Charge transfer with three strictly correlated electrons on 8 sites of a square lattice

A finite lattice model has three electrons, at most one per site. The sites are A (2,0), B (0,1), C (2,1), D (0,2), E (1,2), F (2,2), G (3,2), H (1,3):

      A
  B   C
  D E F G
    H

The softened Coulomb pair energy 200/√(r² + 2) is rounded to w = 115, 100, 82, 76, 63, 60, 58 at squared distances r² = 1, 2, 4, 5, 8, 9, 10. For 0 ≤ x ≤ 0.7 the mean occupations are ρ = A 0.5, B 0.5, C 0.4, D x, E 0.2, F 0.7 − x, G 0.2, H 0.5. A plan is a mixture of configurations (lists of occupied sites) with these means, and V(x) is the least mean repulsion of any plan.

The pair energies are
   B   C   D   E   F   G   H
A 76 115  63  76  82  76  58
B     82 115 100  76  58  76
C         76 100 115 100  76
D            115  82  60 100
E                115  82 115
F                    115 100
G                         76

Lower bounds. For a potential u on the sites, let c be the least of repulsion minus summed u over the 56 configurations. Averaging over a plan gives V(x) ≥ c + Σ u_i ρ_i(x), a line of slope u_D − u_F. Each u below is optimal at the stated x, and a configuration that attains c is in brackets.
1. At x = 0, u = (1, 7, 40, 0, 43, 52, 16, 13) has c = 234 − 60 = 174 (ABF) and Σuρ = 74.7 − 52x, so V ≥ 248.7 − 52x.
2. At x = 0.7, u = (16, 50, 40, 61, 55, 28, 0, 22) has c = 210 − 88 = 122 (ABH) and Σuρ = 90.6 + 33x, so V ≥ 212.6 + 33x.
3. Lines 1 and 2 cross at x ≈ 0.42, where u = (0, 13, 30, 30, 58, 31, 3, 25) has c = 254 − 88 = 166 (ADE) and Σuρ = 64.9 − x, so V ≥ 230.9 − x.
4. Lines 1 and 3 cross at x ≈ 0.35, where u = (0, 6, 28, 6, 49, 40, 4, 19) has c = 227 − 46 = 181 (ADF) and Σuρ = 62.3 − 34x, so V ≥ 243.3 − 34x.
5. Lines 2 and 3 cross at x ≈ 0.54, where u = (0, 34, 27, 48, 55, 28, 0, 22) has c = 254 − 103 = 151 (ADE) and Σuρ = 69.4 + 20x, so V ≥ 220.4 + 20x.
6. Lines 3 and 4 cross at x ≈ 0.38, where u = (0, 6, 30, 16, 51, 34, 6, 21) has c = 227 − 50 = 177 (ADF) and Σuρ = 60.7 − 18x, so V ≥ 237.7 − 18x.

Upper bounds. At both ends, and wherever the highest line changes, a plan attains it:
x = 0: 0.4 AFH + 0.3 BCF + 0.1 AEG + 0.1 BCH + 0.1 BEG costs 0.4·240 + 0.3·273 + 0.1·234 + 0.1·234 + 0.1·240 = 248.7.
Lines 1 and 4, x = 5.4/18 = 0.3: 0.4 BCH + 0.3 ADF + 0.1 AEG + 0.1 AFH + 0.1 BEG costs 0.4·234 + 0.3·227 + 0.1·234 + 0.1·240 + 0.1·240 = 233.1.
Lines 4 and 6, x = 5.6/16 = 0.35: 0.4 BCH + 0.35 ADF + 0.1 AEG + 0.05 AEH + 0.05 BEG + 0.05 BGH costs 0.4·234 + 0.35·227 + 0.1·234 + 0.05·249 + 0.05·240 + 0.05·210 = 231.4.
Lines 6 and 3, x = 6.8/17 = 0.4: 0.4 BCH + 0.3 ADF + 0.1 ADG + 0.1 AEH + 0.1 BEG costs 0.4·234 + 0.3·227 + 0.1·199 + 0.1·249 + 0.1·240 = 230.5.
Lines 3 and 5, x = 10.5/21 = 0.5: 0.4 BCH + 0.2 ADF + 0.1 ADE + 0.1 ADG + 0.1 ADH + 0.1 BEG costs 0.4·234 + 0.2·227 + 0.1·254 + 0.1·199 + 0.1·221 + 0.1·240 = 230.4.
Lines 5 and 2, x = 7.8/13 = 0.6: 0.4 BCH + 0.2 ADE + 0.1 ADF + 0.1 ADG + 0.1 ADH + 0.1 BDG costs 0.4·234 + 0.2·254 + 0.1·227 + 0.1·199 + 0.1·221 + 0.1·233 = 232.4.
x = 0.7: 0.3 BCH + 0.2 ADE + 0.2 ADH + 0.1 ADG + 0.1 BCD + 0.1 BDG costs 0.3·234 + 0.2·254 + 0.2·221 + 0.1·199 + 0.1·273 + 0.1·233 = 235.7.
Mixing neighbouring plans attains it in between, so V is exact throughout. Its greatest sag below its end-to-end chord is 10.8, and relative to that the largest gap was 36% with 2 lines, 8.2% with 3, 7.4% with 4 and 3.8% with 5.

At a kink two potentials are optimal, so their difference stops a combination of counts n from fluctuating:
x | slope | in every optimal plan
0.3 | −52 → −34 | 18n(DEH) + 11n(AB) = 29
0.35 | −34 → −18 | 4n(D) − n(AB) − 4n(F) = −1
0.4 | −18 → −1 | 17n(D) + 10n(BE) + 7n(H) + 3n(AC) = 20, and also n(CDE) = 1
0.5 | −1 → 20 | 8n(B) + 7n(D) + n(A) = 8, and also n(BD) = 1
0.6 | 20 → 33 | 16n(AB) + 13n(CD) = 29
For any bias b between −1 and 20, V(x) − bx is least at x = 0.5.